Casimir bounds for a Heisenberg magnet on a pentagonal prism

Site i has spin sᵢ and spin vector Sᵢ (ħ = 1). Enclose the lowest eigenvalue E₀ of
  (a) H = S₁·S₂ + S₁·S₅ + S₁·S₆ + S₂·S₃ + S₂·S₇ + S₃·S₄ + S₃·S₈ + S₄·S₅ + S₄·S₉ + S₅·S₁₀ + S₆·S₇ + S₆·S₁₀ + S₇·S₈ + S₈·S₉ + S₉·S₁₀, with all spins 3/2
  (b) H = 4S₁·S₂ + 3S₁·S₅ + 3S₁·S₆ + 4S₂·S₃ + 3S₂·S₇ + 4S₃·S₄ + 3S₃·S₈ + 2S₄·S₅ + 3S₄·S₉ + 3S₅·S₁₀ + 2S₆·S₇ + 3S₆·S₁₀ + 4S₇·S₈ + 4S₈·S₉ + 4S₉·S₁₀, with all spins 1/2

Bounds are rounded outwards (lower ones down, upper ones up). Percentages come from the rounded numbers as printed.

(a) Giving each term its own lowest eigenvalue, E₀ ≥ −225/4. Larger blocks can do better, and the addition of angular momenta solves some of them.

If the spins of two groups of sites add up to p ≥ q, the scalar product of their spin vectors is at least −q(p + 1). Allowing stars (a site with some of its neighbours), write H as the sum of the left sides in
  (1/2)S₁·(S₂ + S₅ + S₆) ≥ −(1/2)·(3/2)·(11/2) = −33/8
  (1/2)S₂·(S₁ + S₃ + S₇) ≥ −33/8
  (1/2)S₃·(S₂ + S₄ + S₈) ≥ −33/8
  (1/2)S₄·(S₃ + S₅ + S₉) ≥ −33/8
  (1/2)S₅·(S₁ + S₄ + S₁₀) ≥ −33/8
  (1/2)S₆·(S₁ + S₇ + S₁₀) ≥ −33/8
  (1/2)S₇·(S₂ + S₆ + S₈) ≥ −33/8
  (1/2)S₈·(S₃ + S₇ + S₉) ≥ −33/8
  (1/2)S₉·(S₄ + S₈ + S₁₀) ≥ −33/8
  (1/2)S₁₀·(S₅ + S₆ + S₉) ≥ −33/8
The shared terms add up: 1/2 + 1/2 = 1 for S₁·S₂, S₁·S₅, S₁·S₆, S₂·S₃, S₂·S₇, S₃·S₄, S₃·S₈, S₄·S₅, S₄·S₉, S₅·S₁₀, S₆·S₇, S₆·S₁₀, S₇·S₈, S₈·S₉, S₉·S₁₀. So E₀ ≥ −165/4 = −41.25. Allowing bipartite blocks (two groups with every bond between them) gains nothing.

For an upper bound, take the state with
  S₃ + S₇ (spin 3) and S₂ + S₈ (spin 3) coupled to spin 0, with scalar product −12
  S₅ + S₆ + S₉ (spin 9/2) and S₁ + S₄ + S₁₀ (spin 9/2) coupled to spin 0, with scalar product −99/4
In a group of sites at its largest spin p, Sᵢ acts as sᵢ/p times the group's spin, and an inner bond gives sᵢsⱼ. A bond between separate factors of the state gives ⟨Sᵢᶻ⟩⟨Sⱼᶻ⟩. This gives ⟨H⟩ = −11/4 − 11/4 − 3 − 3 − 3 − 11/4 − 11/4 − 11/4 − 11/4 − 3 − 11/4 = −125/4 = −31.25.

Hence −41.25 ≤ E₀ ≤ −31.25, a gap of 32% of the trial energy's depth below the spectrum's mean (at 0).

(b) Term by term, E₀ ≥ −147/4.

Allowing stars, write H as the sum of the left sides in
  (5/2)S₁·(S₂ + S₅ + S₆) ≥ −(5/2)·(1/2)·(5/2) = −25/8
  (3/2)S₂·(S₁ + S₃ + S₇) ≥ −(3/2)·(1/2)·(5/2) = −15/8
  (5/2)S₃·(S₂ + S₄ + S₈) ≥ −25/8
  (3/2)S₄·(S₃ + S₅ + S₉) ≥ −15/8
  (1/2)S₅·(S₁ + S₄ + S₁₀) ≥ −(1/2)·(1/2)·(5/2) = −5/8
  (1/2)S₆·(S₁ + S₇ + S₁₀) ≥ −5/8
  (3/2)S₇·(S₂ + S₆ + S₈) ≥ −15/8
  2S₈·(S₇ + S₉) ≥ −2·(1/2)·2 = −2
  (1/2)S₈·(S₃ + S₇ + S₉) ≥ −5/8
  (3/2)S₉·(S₄ + S₈ + S₁₀) ≥ −15/8
  (5/2)S₁₀·(S₅ + S₆ + S₉) ≥ −25/8
Here 5/2 + 3/2 = 4 for S₁·S₂, S₃·S₄; 5/2 + 1/2 = 3 for S₁·S₅, S₁·S₆, S₃·S₈; 3/2 + 5/2 = 4 for S₂·S₃, S₉·S₁₀; 3/2 + 3/2 = 3 for S₂·S₇, S₄·S₉; 3/2 + 1/2 = 2 for S₄·S₅; 1/2 + 5/2 = 3 for S₅·S₁₀, S₆·S₁₀; 1/2 + 3/2 = 2 for S₆·S₇; 3/2 + 2 + 1/2 = 4 for S₇·S₈; 2 + 1/2 + 3/2 = 4 for S₈·S₉. So E₀ ≥ −83/4 = −20.75. Allowing bipartite blocks gains nothing.

For an upper bound, take 3a + 3b + 3c + 2d, where a = (1,2)(3,4)(5,10)(6,7)(8,9), b = (1,5)(2,7)(3,4)(6,10)(8,9), c = (1,6)(2,3)(4,9)(5,10)(7,8), d = (1,6)(2,7)(3,8)(4,5)(9,10) are products of singlets (↑↓ − ↓↑)/√2. Between two of them, Sᵢ·Sⱼ is −3/4 or 3/4 times the overlap if their bonds link i to j in an odd or even number of steps, and otherwise 0. So
  ⟨a|H|a⟩ = (3/4)(−4 − 4 − 3 − 2 − 4) = −51/4
  ⟨a|b⟩ = 1/4, ⟨a|H|b⟩ = (3/16)(−4 − 3 − 3 − 3 − 4 − 3 − 2 − 3 − 4) = −87/16
  ⟨a|c⟩ = 1/8, ⟨a|H|c⟩ = (3/32)(−4 − 3 − 4 − 3 − 4 − 3 − 3 − 3 − 2 − 4 − 4) = −111/32
  ⟨a|d⟩ = 1/8, ⟨a|H|d⟩ = (3/32)(−4 − 3 − 3 − 4 − 3 − 2 − 3 − 3 − 2 − 4 − 4) = −105/32
  ⟨b|H|b⟩ = (3/4)(−3 − 3 − 4 − 3 − 4) = −51/4
  ⟨b|c⟩ = 1/8, ⟨b|H|c⟩ = (3/32)(−3 − 3 − 4 − 3 − 4 − 3 − 3 − 3 − 3 − 4 − 4) = −111/32
  ⟨b|d⟩ = 1/8, ⟨b|H|d⟩ = (3/32)(−3 − 3 − 3 − 4 − 3 − 2 − 3 − 3 − 3 − 4 − 4) = −105/32
  ⟨c|H|c⟩ = (3/4)(−3 − 4 − 3 − 3 − 4) = −51/4
  ⟨c|d⟩ = 1/4, ⟨c|H|d⟩ = (3/16)(−3 − 4 − 3 − 3 − 2 − 3 − 3 − 4 − 4) = −87/16
  ⟨d|H|d⟩ = (3/4)(−3 − 3 − 3 − 2 − 4) = −45/4
and ⟨H⟩ = [9·(−51/4) + 18·(−87/16) + 18·(−111/32) + 12·(−105/32) + 9·(−51/4) + 18·(−111/32) + 12·(−105/32) + 9·(−51/4) + 12·(−87/16) + 4·(−45/4)]/[9 + 18·(1/4) + 18·(1/8) + 12·(1/8) + 9 + 18·(1/8) + 12·(1/8) + 9 + 12·(1/4) + 4] = −378/23 ≤ −16.4347.

Hence −20.75 ≤ E₀ ≤ −16.4347, a gap of 26% of the trial energy's depth below the spectrum's mean (at 0). Numerically (uncertified) E₀ ≈ −18.3585, so the lower bound has 55% of the slack.